A few dressed operators in place of all of T1 and T2: 8 electrons in 8 orbitals of Cr(CN)(CH₂)⁺ with its Cr–C2 bond stretched to 2.30 Å

Cr(CN)(CH₂)⁺, linear at the metal, with its Cr–C2 bond stretched from 1.97 to 2.30 Å. It lies in the yz plane. Bond lengths in Å: C2–N 1.17; Cr–C4 1.82. We keep 8 electrons in 8 delocalized ROHF/def2-SVP orbitals of the triplet, named by their main parts, and freeze the other 36. Filled in the mean field: 1 = σ(Cr–C2) − sp(N), 2 = σ(Cr–C2) + sp(N), 3 = πy(C2–N). Half filled: 4 = dx²−y²(Cr), 5 = dyz(Cr). Empty: 6 = sd(Cr), 7 = σ*(C2–Cr–C4), 8 = πy*(C2–N).

H = Σ h_pq E_pq + ½ Σ (pq|rs)(E_pq E_rs − δ_qr E_ps), where E_pq = a_p†a_q + b_p†b_q, and a and b annihilate up and down electrons. Our bounds are for this finite model, defined by these rounded integrals, with h_pq = h_qp, (pq|rs) = (qp|rs) = (rs|pq) and all others zero. Repulsion integrals under 10 were replaced by their mean field. All energies are in millihartree.
h11 = −3143, h22 = −3078, h33 = −3055, h44 = −2840, h55 = −2853, h66 = −2262, h77 = −2359, h88 = −2800, h12 = 30, h14 = −1, h16 = 107, h17 = −97, h24 = −2, h26 = 137, h27 = −124, h35 = 4, h38 = 93, h46 = 7, h47 = 17, h58 = 2, h67 = −381
(11|11) = 459, (11|22) = 456, (11|33) = 424, (11|44) = 214, (11|55) = 222, (11|66) = 200, (11|77) = 247, (11|88) = 463, (22|22) = 456, (22|33) = 416, (22|44) = 218, (22|55) = 225, (22|66) = 202, (22|77) = 247, (22|88) = 453, (33|33) = 509, (33|44) = 181, (33|55) = 186, (33|66) = 177, (33|77) = 216, (33|88) = 518, (44|44) = 820, (44|55) = 753, (44|66) = 465, (44|77) = 551, (44|88) = 189, (55|55) = 808, (55|66) = 466, (55|77) = 567, (55|88) = 196, (66|66) = 355, (66|77) = 383, (66|88) = 185, (77|77) = 480, (77|88) = 232, (88|88) = 556
(12|12) = 212, (13|13) = 34, (17|17) = 25, (18|18) = 62, (23|23) = 29, (27|27) = 28, (28|28) = 38, (38|38) = 151, (45|45) = 31, (46|46) = 18, (47|47) = 21, (56|56) = 10, (57|57) = 15, (67|67) = 86
(11|12) = −42, (11|16) = −18, (11|17) = 36, (11|26) = −28, (11|27) = 52, (11|35) = −12, (11|38) = −27, (22|12) = −53, (22|16) = −16, (22|17) = 32, (22|26) = −27, (22|27) = 49, (22|35) = −11, (22|38) = −36, (33|12) = −49, (33|16) = −14, (33|17) = 38, (33|26) = −23, (33|27) = 52, (33|35) = −21, (33|38) = −36, (33|58) = 10, (44|12) = 79, (44|16) = −13, (44|17) = −39, (44|26) = −13, (44|27) = −51, (44|35) = 30, (44|38) = 33, (44|58) = −24, (44|67) = 189, (55|12) = 83, (55|16) = −16, (55|17) = −40, (55|26) = −16, (55|27) = −52, (55|35) = 32, (55|38) = 35, (55|47) = −15, (55|58) = −26, (55|67) = 199, (66|12) = 65, (66|17) = −18, (66|27) = −26, (66|35) = 16, (66|38) = 31, (66|58) = −12, (66|67) = 94, (77|12) = 91, (77|16) = −20, (77|17) = −12, (77|26) = −20, (77|27) = −21, (77|35) = 19, (77|38) = 49, (77|58) = −16, (77|67) = 135, (88|12) = −44, (88|16) = −19, (88|17) = 47, (88|26) = −28, (88|27) = 63, (88|35) = −20, (88|38) = −29, (88|58) = 11, (88|67) = −10
(12|16) = −18, (12|17) = 29, (12|35) = 13, (12|38) = 140, (12|58) = −10, (13|28) = 34, (16|38) = −13, (17|27) = 25, (17|38) = 27, (17|67) = −22, (18|23) = 40, (18|78) = 12, (27|38) = 13, (27|67) = −25, (28|78) = 10, (35|67) = 10, (38|58) = −10, (46|47) = 13

Can we bound the energy E of the lowest triplet to within 1 with a few well-chosen sums of cubic operators? The variational 2-RDM (two-electron reduced density matrix) lower bound, or bootstrap, is a semidefinite program. Its unknowns are the one- and two-body moments (expectation values), and it minimizes ⟨H⟩ under conditions that the true state meets. The moments that it finds, the minimizer, need not be those of any state. They can be taken real, and averaged over spin rotations and the changes of orbitals' signs that leave H unchanged. For an open shell, averaging over rotations makes the program smaller but the bound weaker. We start with the sum rules ⟨N⟩ = 8, ⟨E_pq N⟩ = 8⟨E_pq⟩ and ⟨S²⟩ = 2, and with ⟨O†O⟩ ≥ 0 for every O that removes two electrons (the P condition), adds two (Q) or moves one (G). The three-index conditions T1 and T2 are large, so we impose them only on a few chosen operators, such as eigenvectors of their matrices at the current minimizer. Each can give a separate inequality, or a row of a small matrix, which covers their combinations too. At each step we try further conditions, shortlist them by their results, and from that list keep the cheapest that meets the target, or else the cheapest that gains at least two thirds as much as the best.

For orbital 1, say, α1 = a1†a1, β1 = b1†b1, α1′ = 1 − α1, n1 = E11, m1 = 2 − n1, q1 = n1 − 1, S1 is its spin, and z1, s1 and d1 project on zero, single and double occupation. A configuration lists the number of electrons in each orbital. The upper bound comes from a trial state, here the lowest triplet eigenvector, at −15008.35. Its main configurations, with their weights rounded down, are 22211000 96.1%, 22011002 2.8%, 22201100 0.21%, 02211002 0.18%, 12111011 0.14%, 21211100 0.08%. Numbers are computed in floating point unless they are called proved. Proved bounds are rounded outwards. Unproved energies and gains can be off by 1 in their last digit, as we round them so that they add up. Working uses the printed numbers, an expectation value given without working uses the unrounded moments, and a 0 may be a small number rounded.

Step 1. P, Q and G give −15019.37, which leaves a gap of 11.02. We show a few of the moments, rounded, in units of 10⁻⁴. We mostly pick ones that differ a lot from the trial state's, or that a test below depends on.
moment | meaning | trial state | minimizer
m3 | holes in πy(C2–N) | 598 | 1532
n6 | electrons in sd(Cr) | 41 | 778
m1n8 | holes in orbital 1 times electrons in πy*(C2–N) | 100 | 407
m3n8 | holes in πy(C2–N) times electrons in πy*(C2–N) | 1167 | 1564
S3·S5 | spin correlation of πy(C2–N) and dyz(Cr) | 0 | −916
E76 | an electron from sd(Cr) to σ*(C2–Cr–C4) | −8 | 234
E81² | a pair from orbital 1 to πy*(C2–N) | −843 | −1532
Against the trial state, the minimizer changes the terms of H that move no electrons by +22.1. Among the others, it saves most on moving an electron from sd(Cr) to σ*(C2–Cr–C4) (−8.5), then a pair from orbital 1 to πy*(C2–N) (−4.3), then an electron from πy(C2–N) to dyz(Cr) (−3.4).

Erdahl's T1 condition is ⟨O†O + OO†⟩ ≥ 0 for any sum O of products of three annihilators. The three-body terms cancel. T2 is like T1, but for products of a creator followed by two annihilators.
We count one eigenvector for each spin multiplet, and mark the quartets with a star. T1's lowest eigenvalues are −239, −199*, −182, −176, −171, −161, −155, −153, −150. T2's lowest eigenvalues are −667, −354, −314, −292, −275, −269, −239, −219, −203*. The lowest eigenvector of T2 begins 0.55 a3†a4b3 − 0.47 a5†b5a4 + 0.42 a4†b4a4 − 0.31 a3†b4a3 + 0.25 a5†a5b4. These terms carry 86% of its weight, and on their own give ⟨O†O + OO†⟩ = 84, so the small terms are what makes it negative.

To find the numbered tests, we scan thousands of simple three-index inequalities at the minimizer, and pick a few that it breaks, favouring short ones with a large estimated gain.

(1) This tests a diagonal element of T1 on orbital 1, πy(C2–N) and πy*(C2–N), with u = a1a3a8, writing (u,v) for ⟨u†v + vu†⟩.
(u,u) = ⟨α1α3α8 + α1′α3′α8′⟩ = ⟨½ n8 + ¼ m1m3 − ¼ m1n8 − ¼ m3n8 + ⅓ S1·S3 + ⅓ S1·S8 + ⅓ S3·S8⟩ = ½(793) + ¼(86) − ¼(407) − ¼(1564) + ⅓(−12) + ⅓(0) + ⅓(−8) ≈ −81, which is impossible. The trial state gives 6.

T2′ extends T2 by letting each of its two squares add its own single annihilators, on any of the same orbitals, to O. Three sets in braces give the orbitals for each of O's three factors. Eigenvectors halfway to the trial state are taken at the mean of its moments and the minimizer's.
A condition's cost is its number of Lagrange multipliers: one for an equation or inequality, and r(r + 1)/2 for each spin block with r rows, which makes 6304 for P, Q and G. Its gain is the rise in the bound when we add it and solve again.
To search for good orbitals for a type of condition, we estimate the gains of many choices, solve with up to three of the most promising, and list the best. Other candidates may just take the orbitals of a numbered test. In all we solve with 12 conditions, and list 11.
condition | cost | gain
lowest T1 eigenvector | 1 | 0.10
T1 on {1}{3}{8} | 4 | 2.03
7 lowest T1 eigenvectors as separate inequalities | 7 | 1.44
7 lowest T2 eigenvectors as separate inequalities | 7 | 1.40
14 lowest T2 eigenvectors as separate inequalities | 14 | 1.45
7 lowest T1 eigenvectors as one matrix | 22 | 1.88
7 lowest T2 eigenvectors as one matrix | 28 | 1.46
7 lowest T2 eigenvectors halfway to the trial state as one matrix | 28 | 1.55
14 lowest T1 eigenvectors as one matrix | 81 | 4.31
T2 on {3,4,5}†{4}{3,4,5} | 141 | 0.71
T2′ on the commutators [H, a_p] | 300 | 0.13
We keep the 14 lowest T1 eigenvectors as one matrix, and the gap falls to 6.71.

Step 2.
moment | meaning | trial state | minimizer
d8 | πy*(C2–N) doubly occupied | 309 | 348
n6 | electrons in sd(Cr) | 41 | 563
S3·S5 | spin correlation of πy(C2–N) and dyz(Cr) | 0 | −230
S3·S8 | spin correlation of πy(C2–N) and πy*(C2–N) | −20 | −51
E76 | an electron from sd(Cr) to σ*(C2–Cr–C4) | −8 | 171

T1's lowest eigenvalues are −102, −88, −83, −81, −72*, −66, −63, −61, −59. T2's lowest eigenvalues are −279, −246, −186, −132, −124, −124, −118, −111, −109. The lowest eigenvector of T2 begins 0.47 b8†b8b3 + 0.46 a8†a8b3 − 0.31 b6†b6b3 + 0.31 a3†b3a3 − 0.29 a6†a6b3. These terms carry 71% of its weight, and on their own give ⟨O†O + OO†⟩ = 1120.

(2) This tests a diagonal element of T2 on πy(C2–N) and πy*(C2–N), with u = b8†a3a8.
(u,u) = ⟨α3α8β8′ + α3′α8′β8⟩ = ⟨½ n8 − d8 + ⅔ S3·S8⟩ = ½(712) − 348 + ⅔(−51) = −26, which is impossible. The trial state gives 0.5.

We solve with 11 conditions, and list 10.
condition | cost | gain
lowest T2 eigenvector | 1 | 0.58
(2) alone | 1 | 0.60
7 lowest T1 eigenvectors as separate inequalities | 7 | 0.82
7 lowest T2 eigenvectors as separate inequalities | 7 | 0.59
14 lowest T2 eigenvectors as separate inequalities | 14 | 0.79
7 lowest T1 eigenvectors as one matrix | 22 | 0.91
7 lowest T2 eigenvectors as one matrix | 28 | 0.63
T2 on {7,8}†{8}{2,3} | 46 | 0.62
14 lowest T1 eigenvectors as one matrix | 81 | 1.56
7 lowest T1 eigenvectors in one matrix with those kept | 177 | 1.24
We keep the 14 lowest T1 eigenvectors as one matrix, and the gap falls to 5.15.

Step 3.
moment | meaning | trial state | minimizer
n6 | electrons in sd(Cr) | 41 | 321
m1n8 | holes in orbital 1 times electrons in πy*(C2–N) | 100 | 245
m3n8 | holes in πy(C2–N) times electrons in πy*(C2–N) | 1167 | 1263
S3·S5 | spin correlation of πy(C2–N) and dyz(Cr) | 0 | −125
E76 | an electron from sd(Cr) to σ*(C2–Cr–C4) | −8 | 99

T1's lowest eigenvalues are −68, −66, −53, −51, −45, −40, −37*, −37, −33. T2's lowest eigenvalues are −164, −146, −115, −99, −98, −87, −82, −79, −71. The lowest eigenvector of T2 begins 0.47 b8†b8b3 + 0.43 a8†a8b3 + 0.30 a3†b3a3 − 0.26 b6†b6b3 − 0.25 a6†a6b3. These terms carry 63% of its weight, and on their own give ⟨O†O + OO†⟩ = 1091.

(3) This tests the spins and occupations of orbital 1, πy(C2–N) and πy*(C2–N) with the T1 operators u = a1a3b8 and v = a1b3a8.
(u,u) = ⟨α1α3β8 + α1′α3′β8′⟩ = ⟨½ n8 + ¼ m1m3 − ¼ m1n8 − ¼ m3n8 + ⅓ S1·S3 − ⅓ S1·S8 − ⅓ S3·S8⟩ = ½(699) + ¼(70) − ¼(245) − ¼(1263) + ⅓(−6) − ⅓(−1) − ⅓(−33) ≈ −0.7, which is already impossible
(v,v) = ⟨α1β3α8 + α1′β3′α8′⟩ = ⟨½ n8 + ¼ m1m3 − ¼ m1n8 − ¼ m3n8 − ⅓ S1·S3 + ⅓ S1·S8 − ⅓ S3·S8⟩ = ½(699) + ¼(70) − ¼(245) − ¼(1263) − ⅓(−6) + ⅓(−1) − ⅓(−33) ≈ 2.7
(u,v) = ⟨−a3†b8†b3a8⟩ = ⟨⅔ S3·S8⟩ = ⅔(−33) = −22
For O = u + v, (O,O) = −0.7 + 2.7 + 2(−22) = −42, which is impossible. The trial state gives 12. Mixing in 42/54 ≈ 78% of the trial state would repair it, so alone it can close at most that much of the gap.

condition | cost | gain
lowest T1 eigenvector | 1 | 0.03
lowest T2 eigenvector | 1 | 0.29
(3) alone | 1 | 0.35
7 lowest T1 eigenvectors as separate inequalities | 7 | 0.29
7 lowest T2 eigenvectors as separate inequalities | 7 | 0.35
7 lowest T1 eigenvectors as one matrix | 22 | 0.34
7 lowest T2 eigenvectors as one matrix | 28 | 0.36
7 lowest T2 eigenvectors halfway to the trial state as one matrix | 28 | 0.37
T1 on {8}{1,3}{2,3} | 34 | 0.56
T2′ on the commutators [H, a_p] | 300 | 0.00
7 lowest T1 eigenvectors in one matrix with those kept | 480 | 0.90
We keep the 7 lowest T1 eigenvectors in one matrix with those kept, and the gap falls to 4.25.

Step 4.
moment | meaning | trial state | minimizer
n6 | electrons in sd(Cr) | 41 | 225
S3·S5 | spin correlation of πy(C2–N) and dyz(Cr) | 0 | −83
S5·S8 | spin correlation of dyz(Cr) and πy*(C2–N) | 0 | −39
E76 | an electron from sd(Cr) to σ*(C2–Cr–C4) | −8 | 61
E81² | a pair from orbital 1 to πy*(C2–N) | −843 | −1216
Against the trial state, the minimizer changes the terms of H that move no electrons by +8.3. Among the others, it saves most on moving an electron from sd(Cr) to σ*(C2–Cr–C4) (−2.3), then a pair from orbital 1 to πy*(C2–N) (−2.3), then a pair from orbital 2 to πy*(C2–N) (−1.4).

T1's lowest eigenvalues are −36, −29, −28, −26, −24, −23, −21*, −21, −19. T2's lowest eigenvalues are −107, −101, −101, −61, −57, −53, −50*, −49, −45. The lowest eigenvector of T2 begins 0.45 b8†b8b3 + 0.44 a8†a8b3 + 0.32 a3†b3a3 − 0.23 b6†b6b3 + 0.22 a3†b8a8. These terms carry 60% of its weight, and on their own give ⟨O†O + OO†⟩ = 827.

(4) This tests the spins and occupations of πy(C2–N), dyz(Cr) and πy*(C2–N) with the T2 operators u = b8†a5a8, v = b3†a3a5 and w = b2†a2a8.
(u,u) = ⟨α5α8β8′ + α5′α8′β8⟩ = ⟨½ n8 − d8 + ⅔ S5·S8⟩ = ½(690) − 333 + ⅔(−39) = −14, which is already impossible
(v,v) = ⟨α3β3′α5 + α3′β3α5′⟩ = ⟨½ m3 − z3 + ⅔ S3·S5⟩ = ½(716) − 306 + ⅔(−83) ≈ −3.3, which is already impossible
(w,w) = ⟨α2β2′α8 + α2′β2α8′⟩ = ⟨½ m2 − z2 + ⅔ S2·S8⟩ = ½(143) − 31 + ⅔(4) ≈ 43
(u,v) = ⟨a3†b8†b3a8⟩ = ⟨−⅔ S3·S8⟩ = −⅔(−28) ≈ 18.7
(u,w) = ⟨−a2†b8†b2a5⟩ = ⟨⅙ E85m2 − ⅓ E82E25⟩ = ⅙(−7) − ⅓(37) = −13.5
(v,w) = 0
For O = 5u − 4v + w, (O,O) = 25(−14) + 16(−3.3) + 43 − 40(18.7) + 10(−13.5) − 8(0) ≈ −1243, which is impossible. The trial state gives 53.

condition | cost | gain
lowest T1 eigenvector | 1 | 0.01
lowest T2 eigenvector | 1 | 0.19
(4) with any coefficients | 6 | 0.08
7 lowest T1 eigenvectors as separate inequalities | 7 | 0.23
7 lowest T2 eigenvectors as separate inequalities | 7 | 0.35
T2 on {5,8}†{3}{8} | 13 | 0.13
7 lowest T1 eigenvectors as one matrix | 22 | 0.25
7 lowest T2 eigenvectors as one matrix | 22 | 0.42
14 lowest T2 eigenvectors as one matrix | 92 | 0.56
7 lowest T1 eigenvectors in one matrix with those kept | 687 | 0.44
We keep the 7 lowest T2 eigenvectors as one matrix, and the gap falls to 3.83.

Step 5.
moment | meaning | trial state | minimizer
d8 | πy*(C2–N) doubly occupied | 309 | 329
n6 | electrons in sd(Cr) | 41 | 212
s5 | dyz(Cr) singly occupied | 9997 | 9871
S3·S8 | spin correlation of πy(C2–N) and πy*(C2–N) | −20 | −29
E76 | an electron from sd(Cr) to σ*(C2–Cr–C4) | −8 | 59

T1's lowest eigenvalues are −24, −23, −21, −19, −18, −17*, −17, −17, −15*. T2's lowest eigenvalues are −71, −51, −51, −45*, −44, −41, −40, −37, −35. The lowest eigenvector of T2 begins 0.47 a3†a4b3 − 0.41 a5†b5a4 + 0.41 a4†b4a4 − 0.26 a3†b4a3 + 0.23 a5†a5b4. These terms carry 68% of its weight, and on their own give ⟨O†O + OO†⟩ = 345.

(5) This tests the amplitude for moving an electron from dyz(Cr) to πy*(C2–N) with the T2 operators u = b8†a3a8 and v = b5†a3a8.
(u,u) = ⟨α3α8β8′ + α3′α8′β8⟩ = ⟨½ n8 − d8 + ⅔ S3·S8⟩ = ½(681) − 329 + ⅔(−29) ≈ −7.8, which is already impossible
(v,v) = ⟨α3β5′α8 + α3′β5α8′⟩ = ⟨¼ m3 + ¼ n8 + ¼ m3q5 − ¼ m3n8 − ¼ q5n8 + ⅓ S3·S5 + ⅓ S3·S8 + ⅓ S5·S8⟩ = ¼(707) + ¼(681) + ¼(15) − ¼(1210) − ¼(−14) + ⅓(−74) + ⅓(−29) + ⅓(−15) ≈ 12.4
(u,v) = ⟨b8†b5α3′ − b8†b5α8⟩ = ⟨−½ E85n8 + ⅓ E85m3 − ⅙ E83E35⟩ = −½(10) + ⅓(56) − ⅙(49) = 5.5
For O = 4u − v, (O,O) = 16(−7.8) + 12.4 − 8(5.5) ≈ −156, which is impossible. The trial state gives 22.1.

We solve with 11 conditions, and list 10.
condition | cost | gain
lowest T1 eigenvector | 1 | 0.03
lowest T2 eigenvector | 1 | 0.01
(5) alone | 1 | 0.03
7 lowest T1 eigenvectors as separate inequalities | 7 | 0.10
7 lowest T2 eigenvectors as separate inequalities | 7 | 0.26
7 lowest T1 eigenvectors as one matrix | 22 | 0.20
7 lowest T2 eigenvectors as one matrix | 22 | 0.29
7 lowest T2 eigenvectors in one matrix with those kept | 81 | 0.41
T1 on {8}{1,2,3}{1,2,3,5} | 141 | 0.13
7 lowest T1 eigenvectors in one matrix with those kept | 687 | 0.30
We keep the 7 lowest T2 eigenvectors as one matrix, and the gap falls to 3.54.

Step 6.
moment | meaning | trial state | minimizer
d8 | πy*(C2–N) doubly occupied | 309 | 327
n6 | electrons in sd(Cr) | 41 | 193
s5 | dyz(Cr) singly occupied | 9997 | 9882
E76 | an electron from sd(Cr) to σ*(C2–Cr–C4) | −8 | 53
E85m3 | an electron from dyz(Cr) to πy*(C2–N), times holes in πy(C2–N) | 29 | 89

T1's lowest eigenvalues are −31, −26, −23, −20, −20, −18, −17, −16, −15. T2's lowest eigenvalues are −64, −56, −54, −43, −40, −36, −33, −33, −32. The lowest eigenvector of T2 begins 0.45 a8†b8a4 + 0.28 a5†b5a4 − 0.28 a4†b4a4 + 0.23 b8†b8b4 − 0.22 a8†a8b4. These terms carry 46% of its weight, and on their own give ⟨O†O + OO†⟩ = 391.

(6) This tests the amplitude for moving an electron from dyz(Cr) to πy*(C2–N) with the T2 operators u = b8†a3a8 and v = b5†a3a8.
(u,u) = ⟨α3α8β8′ + α3′α8′β8⟩ = ⟨½ n8 − d8 + ⅔ S3·S8⟩ = ½(684) − 327 + ⅔(−23) ≈ −0.3, which is already impossible
(v,v) = ⟨α3β5′α8 + α3′β5α8′⟩ = ⟨¼ m3 + ¼ n8 + ¼ m3q5 − ¼ m3n8 − ¼ q5n8 + ⅓ S3·S5 + ⅓ S3·S8 + ⅓ S5·S8⟩ = ¼(718) + ¼(684) + ¼(−19) − ¼(1227) − ¼(−54) + ⅓(−60) + ⅓(−23) + ⅓(−25) = 16.5
(u,v) = ⟨b8†b5α3′ − b8†b5α8⟩ = ⟨−½ E85n8 + ⅓ E85m3 − ⅙ E83E35⟩ = −½(16) + ⅓(89) − ⅙(46) = 14
For O = 2u − v, (O,O) = 4(−0.3) + 16.5 − 4(14) ≈ −41, which is impossible. The trial state gives 15.6.

condition | cost | gain
(6) with any coefficients | 3 | 0.02
7 lowest T1 eigenvectors as separate inequalities | 7 | 0.14
7 lowest T2 eigenvectors as separate inequalities | 7 | 0.15
T2 on {5,8}†{3}{8} | 13 | 0.02
7 lowest T1 eigenvectors as one matrix | 28 | 0.20
7 lowest T1 eigenvectors halfway to the trial state as one matrix | 28 | 0.22
7 lowest T2 eigenvectors as one matrix | 28 | 0.25
14 lowest T2 eigenvectors as one matrix | 105 | 0.44
7 lowest T2 eigenvectors in one matrix with those kept | 193 | 0.57
7 lowest T1 eigenvectors in one matrix with those kept | 718 | 0.26
We keep the 14 lowest T2 eigenvectors as one matrix, and the gap falls to 3.10.

We stop here, at our limit of six steps.

These six additions cost 791, and fall short of the target. Leaving out each addition in turn would lose 0.00, 0.00, 0.69, 0.25, 0.48 and 0.44. For comparison, P, Q and G would leave 2.83 with all of T1 at a cost of 15792, or 0.18 with all of T2′ at a cost of 164856.

For the member of the multiplet with Sz = S, which S₊ annihilates, instead of the average over rotations, P, Q and G alone would cost 18200 and leave an energy gap of 5.58.

For the conditions that we kept, the Lagrange multipliers write H as a constant plus terms with nonnegative expectation values (a sum-of-squares certificate, too long to print). Rounding them and the trial state, checking in exact arithmetic and rounding the result outwards proves −15011.46 ≤ E ≤ −15008.35.
Evaluating the certificate in the trial state shows where the remaining gap is, rounded so as to add up: 0.25 in P, 0.29 in Q, 1.11 in G, 0.01 in step 1's addition, 0.84 in step 3's addition, 0.12 in step 4's addition, 0.21 in step 5's addition and 0.27 in step 6's addition. The other condition has under 0.01.